Is there a complete gap above band 1 of a rectangular lattice with plane group pm?

An atom in the infinite continuum has H = −∇² + V with

V = −0.4 cos y − 0.4 sin y + 0.3 cos x cos y.

The coordinates are the phases bᵢ·r of the cell's reciprocal basis, so ∇² = ∂x² + 0.75∂y², with energies in units of ħ²b₁²/2m. Reciprocal vectors G = (h, j) have integer entries, and |G|² = h² + 0.75j². Bound Δ = min E₂(k) − max E₁(k), over the whole Brillouin zone of the primitive cell.

Bounds are rounded outwards (lower ones down, upper ones up), and squared distances are rounded up. Percentages and bounds on Δ come from the printed numbers, unless marked “before rounding” or “by slope”.

Term by term V ≥ −(0.4×1 + 0.4×1 + 0.3×1) = −1.1, and subdividing the cell proves V ≥ v = −0.807. Treated as separate oscillators (uncertified), the wells give Δ ≈ 0.72.

well at (in units of π) | per primitive cell | V | curvatures κ | quanta √(2κ) | lowest level
(1, 0.17) | 1 | −0.806 | 0.261, 0.605 | 0.722, 1.10 | 0.105

Symmetry and time reversal leave 1/4 of the zone, a quadrilateral with corners Γ = (0, 0), Y = (0, 1/2), X = (1/2, 0) and S = (1/2, 1/2), where |k|² ≤ 7/16. Plane waves up to a cutoff give upper bounds. On the rest H(k) ≥ d(G) = (|G| − |k|max)² − 0.807. If every d exceeds 0.7, subtracting Σ V|G⟩⟨G|V/(d − 0.7) over them (Schur) gives a lower matrix, whose levels below 0.7 are lower bounds at every k. Where a coarse search puts the edges, the two matrices give:

G² up to | waves | least d | E₁ at S | E₂ at X
3 | 11 | (√4 − 0.661)² − 0.807 ≈ 1.0 | [−0.1116, 0.0479] | [0.0969, 0.1202]
6.75 | 23 | (√7 − 0.661)² − 0.807 ≈ 3.1 | [0.0308, 0.0320] | [0.11663, 0.11694]
13 | 51 | (√15.75 − 0.661)² − 0.807 ≈ 10.1 | [0.0312662, 0.0312664] | [0.1167955, 0.1167956]

With 51 waves, the symmetry points and corners show that Δ ≤ 0.1168 − 0.0312 = 0.0856:

k | levels for V = 0 | E₁ | E₂
Γ | 0, 3/4 (×2) | [−0.1919, −0.1918] | [0.6477, 0.6478]
Y | 3/16 (×2) | [−0.1552, −0.1551] | [0.3864, 0.3865]
X | 1/4 (×2) | [0.0036, 0.0037] | [0.1167, 0.1168]
S | 7/16 (×4) | [0.0312, 0.0313] | [0.1658, 0.1659]

In between, use that H(k) − |k|² is affine in k. Cut the domain into six cells and freeze the lowest state of each centre. Its energy is at least E₁ and convex in k, so the corners prove E₁ ≤ 0.0849:

corners | top Ritz value there
Γ, Y, (1/4, 1/4) | −0.1561, −0.0991, −0.1136
Γ, X, (1/4, 1/4) | −0.1845, 0.0519, −0.1007
(1/4, 1/4), Y, (1/4, 1/2) | −0.0882, −0.1457, −0.0876
(1/4, 1/4), (1/4, 1/2), S | −0.0862, −0.0865, 0.0820
(1/4, 1/4), X, (1/2, 1/4) | −0.0925, 0.0421, 0.0469
(1/4, 1/4), (1/2, 1/4), S | −0.0869, 0.0463, 0.0849

For E₂, cut the domain afresh, and in each cell add to the lower matrix a large multiple of the projector on the centre's lowest state. That has rank one, so the least eigenvalue μ is still at most E₂. For any point c, μ − |k − c|² is concave in k, so its least value at the corners bounds the whole cell. With rounded entries this gives E₂ ≥ 0.0838:

corners | μ there | c | squared distance to c | least difference
Γ, Y, S | 0.5984, 0.3598, 0.1115 | S | 0.4375, 0.2500, 0 | 0.1098
Γ, (1/4, 0), (1/4, 1/4) | 0.6455, 0.3704, 0.3803 | (0.25, 0.1) | 0.0700, 0.0075, 0.0169 | 0.3629
(1/4, 0), (3/8, 1/8), (1/4, 1/4) | 0.3703, 0.2140, 0.3818 | (3/8, 1/8) | 0.0274, 0, 0.0274 | 0.2140
(1/4, 0), X, (3/8, 1/8) | 0.3656, 0.0838, 0.2158 | X | 0.0625, 0, 0.0274 | 0.0838
(1/4, 1/4), X, (1/2, 1/4) | 0.3666, 0.0930, 0.1132 | (0.5, 0.07) | 0.0868, 0.0037, 0.0243 | 0.0889
(1/4, 1/4), (1/2, 1/4), S | 0.3598, 0.1153, 0.1401 | (0.5, 0.31) | 0.0652, 0.0027, 0.0271 | 0.1126

Conversely, E₁ ≥ 0.0312662 at S and E₂ ≤ 0.1167956 at X, so Δ ≤ 0.0855294. The slack is the distance to that, as a share of its size. Now bisect the worst cell repeatedly, each half keeping its parent's bound if that is better. Here the corner values and distances aren't rounded. For comparison, the last column uses only that √(E + 0.807) has slope at most 1 in k, with at least as many cells.

cells | max E₁ ≤ | min E₂ ≥ | Δ ≥ | slack | time | Δ ≥, by slope
2 + 2 | 0.1624 | 0.0510 | −0.1114 | 230% | 18 ms | −1.0259
6 + 6 | 0.0849 | 0.0838 | −0.0011 | 101% | 77 ms | −0.4994
24 + 24 | 0.0384 | 0.1132 | 0.0748 | 13% | 0.3 s | −0.1507
100 + 100 | 0.0312689 | 0.1167949 | 0.0855260 | 0.0040% | 1.3 s | 0.0235

So 0.0855260 ≤ Δ ≤ 0.0855294, and the gap is complete. Before rounding, the cutoff's uncertainty in the two levels behind the upper bound makes up 5.9% of this interval. Discarding the cells whose bounds rule them out puts the maximum within 0.011 of S and the minimum within 0.0022 of X, up to symmetry, so the gap is indirect. The oscillator estimate is about 8.4 times the gap.

The same proof at other depths gives:

V scaled by | max E₁ | min E₂ | Δ
0.25 | [0.3476, 0.3477] | [0.2403, 0.2406] | [−0.1074, −0.1070]
0.5 | [0.2491, 0.2492] | [0.2133, 0.2134] | [−0.0359, −0.0357]
0.75 | [0.1433, 0.1434] | [0.1710, 0.1711] | [0.0276, 0.0278]
1 | [0.0312662, 0.0312689] | [0.1167949, 0.1167956] | [0.0855260, 0.0855294]

The gap opens between 0.5 and 0.75 times this depth.